A moment hierarchy for spins 5/2 on a triangulated polyhedron with 14 vertices

All 14 sites have spin s = 5/2. H = Σ J Sᵢ·Sⱼ over 36 bonds:
J = 1 on the path 1–2–…–14, 1–4, 1–5, 2–4, 2–5, 2–6, 2–7, 3–7, 4–7, 4–8, 5–8, 5–9, 6–9, 6–11, 6–12, 7–12, 8–12, 8–14, 9–11, 9–14, 10–14, 11–13, 11–14, 12–14
It has 7.8×10¹⁰ states and 8 site symmetries. Enclose its ground-state energy E₀.

Bounds, including those in the coupled state's steps, are rounded outwards (lower ones down, upper ones up). Gaps and percentages come from the printed bounds.

Luttinger–Tisza. As a matrix, J + diag(μ) ⪰ 0 for μ = 1.83 on {1,3,10,13}, 2.13 on {2,4,11,14}, 2.42 on {5,7,9,12} and 3.2 on {6,8}. Then H + ½Σ μSᵢ² is a sum of squares, and E₀ ≥ −½Σ μ s(s+1) = −½(4×1.83×8.75 + 4×2.13×8.75 + 4×2.42×8.75 + 2×3.2×8.75) ≥ −139.65. With s² instead, unentangled states have ⟨H⟩ ≥ −99.75.

Or split H into solvable pieces and their symmetry images, and add up the minima. S(A) sums the spins on the sites A:
  (1/4) S₆·S(2,5,7,9,11,12) ≥ −(1/4)×(5/2)×(15 + 1) = −10; likewise S₈·S(4,5,7,9,12,14)
  (1/4) S(1,2,4,5)² ≥ 0; likewise S(2,3,4,7)², S(9,10,11,14)² and S(11,12,13,14)²
  (1/4) S₂·S(1,3,6) ≥ −(1/4)×(5/2)×(15/2 + 1) = −85/16; likewise S₄·S(1,3,8), S₁₁·S(6,10,13) and S₁₄·S(8,10,13)
  (1/8) S(1,2,5)² ≥ (1/8)×(1/2)×(3/2) = 3/32 [8 images]
  (1/8) S(2,5,6)² ≥ (1/8)×(1/2)×(3/2) = 3/32 [8 images]
  (1/4) S(5,6,9)² ≥ (1/4)×(1/2)×(3/2) = 3/16; likewise S(5,8,9)², S(6,7,12)² and S(7,8,12)²
Pairs in several pieces get their full J: 1/2 + 2×1/4 = 1 on 1–2, 1–5, 2–5, 5–6; 2×1/2 = 1 on 2–4, 5–9; 4×1/4 = 1 on 2–6 (and pairs equivalent by symmetry). Subtract the squares' s(s+1) terms, 13×(35/4) = 455/4. So E₀ ≥ −2×10 − 4×85/16 + 8×3/32 + 8×3/32 + 4×3/16 − 455/4 = −611/4. Luttinger–Tisza's optimum would make 0.25 S(5,6,9)² ≈ 0.00, below its minimum.

From above, couple spins of sizes a and b to c (a ⊗ b → c), step by step. In a coupled state Sᵢ acts as gᵢS(A) (projection theorem), with g = 1 at first. Joining A to B adds the energy K times the product S(A)·S(B), where K = Σ J gᵢgⱼ over the bonds between them:
  Align S(1,3,6,8) to 10: g = 1/4.
  Align S(2,4,9,12) to 10: g = 1/4, inner bonds 1×6.25 = 6.25.
  Align S(5,7) to 5: g = 1/2.
  Align S(10,13) to 5: g = 1/2.
  Align S(11,14) to 5: g = 1/2, inner bonds 1×6.25 = 6.25.
  S(1,3,6,8) with S(2,4,9,12), 10 ⊗ 10 → 8: product (72 − 110 − 110)/2 = −74, K = 10×1×(1/4)×(1/4) = 0.625, energy −46.25; g scales by 1/2 and 1/2.
  S(1,2,3,4,6,8,9,12) with S(5,7), 8 ⊗ 5 → 3: product (12 − 72 − 30)/2 = −45, K = 12×1×(1/8)×(1/2) = 0.75, energy −33.75; g scales by (72 − 45)/12 = 9/4 and −5/4.
  S(1…9,12) with S(10,13), 3 ⊗ 5 → 8: product (72 − 12 − 30)/2 = 15, K = 2×1×(9/32)×(1/2) = 9/32, energy 135/32; g scales by (12 + 15)/72 = 3/8 and 5/8.
  S(1…10,12,13) with S(11,14), 8 ⊗ 5 → 3: product (12 − 72 − 30)/2 = −45, K = 6×1×(27/256)×(1/2) + 4×1×(5/16)×(1/2) = 241/256, energy < −42.36.
So E₀ ≤ 2×6.25 − 46.25 − 33.75 + 135/32 − 42.36 < −105.64, with S = 3.

Matrix-product states of spin 3 keeping 10, 30, 100 and 300 multiplets (38 s) certify E₀ ≤ −110.57, −112.99, −113.64 and −113.70. From below, minimize ⟨H⟩ over moments that obey ⟨O†O⟩ ≥ 0 for O in a growing span of operators, and two commutator conditions that any ground state meets. Quadratics are Sᵢ·Sⱼ, Sᵢ×Sⱼ and the symmetric traceless tensors SᵢᵃSⱼᵇ (also with i = j). Gaps are relative to the best trial energy, −113.70:
  the identity and the 14 spins, which is Luttinger–Tisza with the best μ (22 moments, <0.1 s): E₀ ≥ −139.60, gap 23%
  + quadratics on the 36 bonds (318 moments, 0.3 s): E₀ ≥ −117.39, gap 3.2%
  + quadratics on 73 pairs within distance 2 (647 moments, 1 s): E₀ ≥ −115.59, gap 1.7%
  + quadratics on all 91 pairs (683 moments, 2 s): E₀ ≥ −115.38, gap 1.5%
  + ⟨[H, Sᵢ·Sⱼ×Sₖ]⟩ = 0 (683 moments, 0.8 s): E₀ ≥ −115.28, gap 1.4%
  + ⟨[O†, [H, O]]⟩ ≥ 0 (683 moments, 3 s): E₀ ≥ −115.04, gap 1.2%
So −8.218 ≤ E₀/14 ≤ −8.121. Entanglement gains at least −99.75 + 113.7 = 13.95, and the enclosure's width, 1.34, is 9.6% of that.

The quadratics gain 24.22 in reaching −115.38. That bound falls to −118.26 (12% of the gain lost) without Sᵢ·Sⱼ, falls to −134.34 (78% of the gain lost) without Sᵢ×Sⱼ and barely changes without the tensors.

Uncertified mean ⟨Sᵢ·Sⱼ⟩ in the last relaxation (trial state in brackets), for 42 of the 91 pairs:
  distance 1: −6.13 (−6.12) on 8 pairs like 1–2, −1.23 (−0.95) on 4 pairs like 1–5, 5.97 (6.04) on 2 pairs like 2–4, −2.65 (−2.80) on 8 pairs like 2–5, −3.96 (−3.82) on 4 pairs like 2–6, −3.71 (−3.62) on 8 pairs like 5–6, −3.14 (−3.25) on 2 pairs like 5–9
  distance 2: 6.05 (6.12) on 2 pairs like 1–3
  distance 3: 3.48 (3.51) on 2 pairs like 1–10
  distance 4: 3.66 (3.56) on 2 pairs like 1–13
The pieces' gap of 34% arises as the trial state's unrounded correlations give 0.25 S₆·S(2,5,7,9,11,12) ≈ −5.5 against −10, 0.25 S(1,2,4,5)² ≈ 2.4 against 0, 0.25 S₂·S(1,3,6) ≈ −4.0 against −5.3125, 0.125 S(1,2,5)² ≈ 0.82 against 3/32, 0.125 S(2,5,6)² ≈ 0.72 against 3/32 and 0.25 S(5,6,9)² ≈ 1.3 against 0.1875.

With ⟨H⟩ at most the trial energy, quadratics and commutators certify that in any ground state ⟨Sᵢ·Sⱼ⟩, averaged over the 2 pairs like 2–4, is in [3.46, 6.22], out of [−8.75, 6.25]. Likewise 1.7 ≤ S(S+1) ≤ 27.5, so the total spin is between 1 and 4.